A moment bootstrap for the attractive Hubbard model on the chain at n = 7/8

Spin-½ electrons move on an infinite one-dimensional lattice. The bonds are j–(j+1). Each site has two bonds.

  H = −Σ_bonds t T_ij + Σ_sites U d_i,

with T_ij = Σ_σ (c†_iσ c_jσ + h.c.), n_i = n_i↑ + n_i↓ and d_i = n_i↑ n_i↓. Here t = 1 and U = −6. There are n = 7/8 electrons per site, and e is the ground-state energy per site. Which families of operators raise the lower bound on e most?

Bounds on e are rounded outwards (lower ones down, upper ones up), and a tiny safety margin can shift even round values. Gaps and percentages come from the rounded bounds.

For any operators O_a, the matrix ⟨O_a† O_b⟩ is positive semidefinite. The expectation values (moments) of a ground state averaged over the symmetries of H obey this. So the least energy of all symmetric moments that do, and that have the given density, is a lower bound, which a sum of squares certifies. The equation of motion
  [c_1↑, H] = −[c_0↑ + c_2↑] − 6 n_1↓ c_1↑
suggests which O to try.

Positive density matrices on single bonds, kept throughout, give e ≥ −3.50001. At that optimum the amplitudes g = ⟨c†_i↑ c_j↑⟩ around a site have Σg² = 2 × 0.350² ≈ 0.245, about at Pauli's limit ⟨n↑⟩(1 − ⟨n↑⟩) = 0.438 × 0.562 ≈ 0.246. Operators are taken from windows: those of radius 0 to 6, counted in bonds, around the site 0 hold 1, 3, 5, 7, 9, 11 and 13 sites. Taking as O every c_i and c†_i in the largest window gives −3.48325. That optimum has Σg² = 2 × 0.315² ≈ 0.198. The site is empty, spin up, spin down or doubly occupied with probabilities 0.496, 0.0665, 0.0665 and 0.371, for which Cauchy–Schwarz allows 0.0665(√0.496 + √0.371)² ≈ 0.115, so no state has these moments. Adding b_iσ = (2n_i,−σ − 1)c_iσ gives −3.13362. With windows of radius 0, 1, 2, 3, 5 and 6 this bound is −3.50001, −3.17704, −3.13923, −3.13465, −3.13365 and −3.13362.

Upper bounds come from trial states. Uncorrelated sites, filled at random so as to minimize just the on-site terms, have energy −2.625. A BCS state (on-site pair amplitudes up to 0.44) gives e ≤ −2.94363. Matrix-product states of bond dimension 16, 40 and 100 give e ≤ −3.03445, −3.03504 and −3.03511. A gap is the distance from a lower bound to −3.03511, relative to the energy −2.625 + 3.03511 = 0.41011 gained over the uncorrelated sites.

Each round now tries every remaining family and keeps the best. One-site operators fill the window of radius 6, and the others that of radius 5, which has 10 bonds. Here a pair i, j is a bond; a triple i, j, k is any three connected sites; l is two bonds from i; ñ_i = n_i − 1; S is the spin. Adjoints and all spin components are included. The 3-site ρ is the density matrix of the sites 0 1 2. A ground state also has ⟨[H, O]⟩ = 0, which is tried for number-conserving O of low degree whose equation needs no new moments. Each entry is the rise of the rounded lower bound, in percent of the distance 0.09851 from −3.13362 to the upper bound, and 0 stands for anything under 0.05.
family | new moments at first | round 1 | round 2 | round 3 | round 4 | round 5 | round 6
{n_i, n_i², S_i, c†_i c_j} | 109 | 0 | 0 | 0 | 0 | 0 | 0
{c_i c_i, c_i c_j} | 39 | 0 | 0.2 | 0 | 0 | 0 | 0
ñ_i c_j | 68 | 23.8 | 10.7 | 1.8 | 3.5 | 4.7 | 5.7
S_i c_j | 92 | 31.2 | kept | kept | kept | kept | kept
c†_i c_j c_j | 68 | 15.0 | 9.5 | 1.6 | 5.3 | 5.1 | kept
ñ_i ñ_j | 10 | 0 | 0 | 0 | 0 | 0 | 0
c†_i c_j c_k | 318 | 9.1 | 21.6 | 3.8 | 5.9 | kept | kept
ñ_i ñ_j c_k | 139 | 0 | 0 | 0 | 0.4 | 2.5 | 3.4
ñ_i c_l | 65 | 10.3 | 3.3 | 0.2 | 0.8 | 2.0 | 2.0
S_i c_l | 86 | 6.3 | 23.6 | kept | kept | kept | kept
S_i S_l | 25 | 0 | 0 | 0 | 0 | 0 | 0
3-site ρ | 47 | 21.6 | 21.6 | 6.5 | kept | kept | kept
⟨[H, O]⟩ = 0 | 0 | no equations | no equations | no equations | 0.2 | 0.1 | 0.1
Once S_i c_j is in, the gain from S_i c_l grows from 6.3% to 23.6%. Once S_i c_j is in, the gain from c†_i c_j c_k grows from 9.1% to 21.6%. Most of what c†_i c_j c_k offered in round 2 is also supplied by S_i c_l. Most of what 3-site ρ offered in round 2 is also supplied by S_i c_l.

In the ladder each row adds to those above it. The last columns are some uncertified means at one optimum. Sums and limits use their unrounded values.
added | moments | largest matrix | seconds for this solve alone | lower bound | gap | d_i | T_ij | S_i·S_j | Σg² | its Cauchy–Schwarz limit
bonds only | 10 | 4 | <0.1 | −3.50001 | 113% | 0.350 | 1.400 | −0.131 | 0.245 | 0.144
c_i | 21 | 13 | <0.1 | −3.48325 | 109% | 0.371 | 1.260 | −0.100 | 0.198 | 0.115
b_i | 43 | 26 | <0.1 | −3.13362 | 24% | 0.378 | 0.867 | −0.055 | 0.094 | 0.105
S_i c_j | 135 | 46 | 0.1 | −3.10291 | 17% | 0.377 | 0.844 | −0.036 | 0.089 | 0.107
S_i c_l | 276 | 64 | 0.4 | −3.07969 | 11% | 0.378 | 0.813 | −0.038 | 0.083 | 0.105
3-site ρ | 312 | 64 | 0.5 | −3.07331 | 9.3% | 0.378 | 0.803 | −0.041 | 0.081 | 0.104
c†_i c_j c_k | 866 | 118 | 3 | −3.06750 | 7.9% | 0.379 | 0.796 | −0.041 | 0.079 | 0.103
c†_i c_j c_j | 1072 | 138 | 4 | −3.06251 | 6.7% | 0.379 | 0.787 | −0.041 | 0.077 | 0.102
ñ_i c_j | 1309 | 158 | 8 | −3.05688 | 5.3% | 0.380 | 0.779 | −0.040 | 0.076 | 0.102
all the others at once | 2206 | 203 | 25 | −3.05442 | 4.7% | 0.378 | 0.784 | −0.041 | 0.077 | 0.104
A spin with two neighbours has Σ_j S_i·S_j ≥ −1. In the row 'c_i', a site holds a spin with probability 0.133, which allows −0.133, yet the sum is −0.201. The later rows respect this to 0.01.

From the bound −3.05688 after round 6, leaving out c_i costs 0.00916; S_i c_j costs 0.00745; c†_i c_j c_j costs 0.00596; ñ_i c_j costs 0.00563; b_i costs 0.00473; c†_i c_j c_k costs 0.00409; S_i c_l costs 0.00090; 3-site ρ costs 0.00022.

The gap 0.01931 of the best bound splits among the terms of H by the difference of their uncertified means:
term | coefficient per site | mean in the bound | in the best trial state | part of the gap
d_i | −6 | 0.3783 | 0.3806 | −0.0138
T_ij | −1 | 0.7844 | 0.7513 | 0.0331

Result: −3.05442 ≤ e ≤ −3.03511, a gap of 4.7%. The best mean-field energy found, −2.94363, is too high by 0.09148 to 0.11079.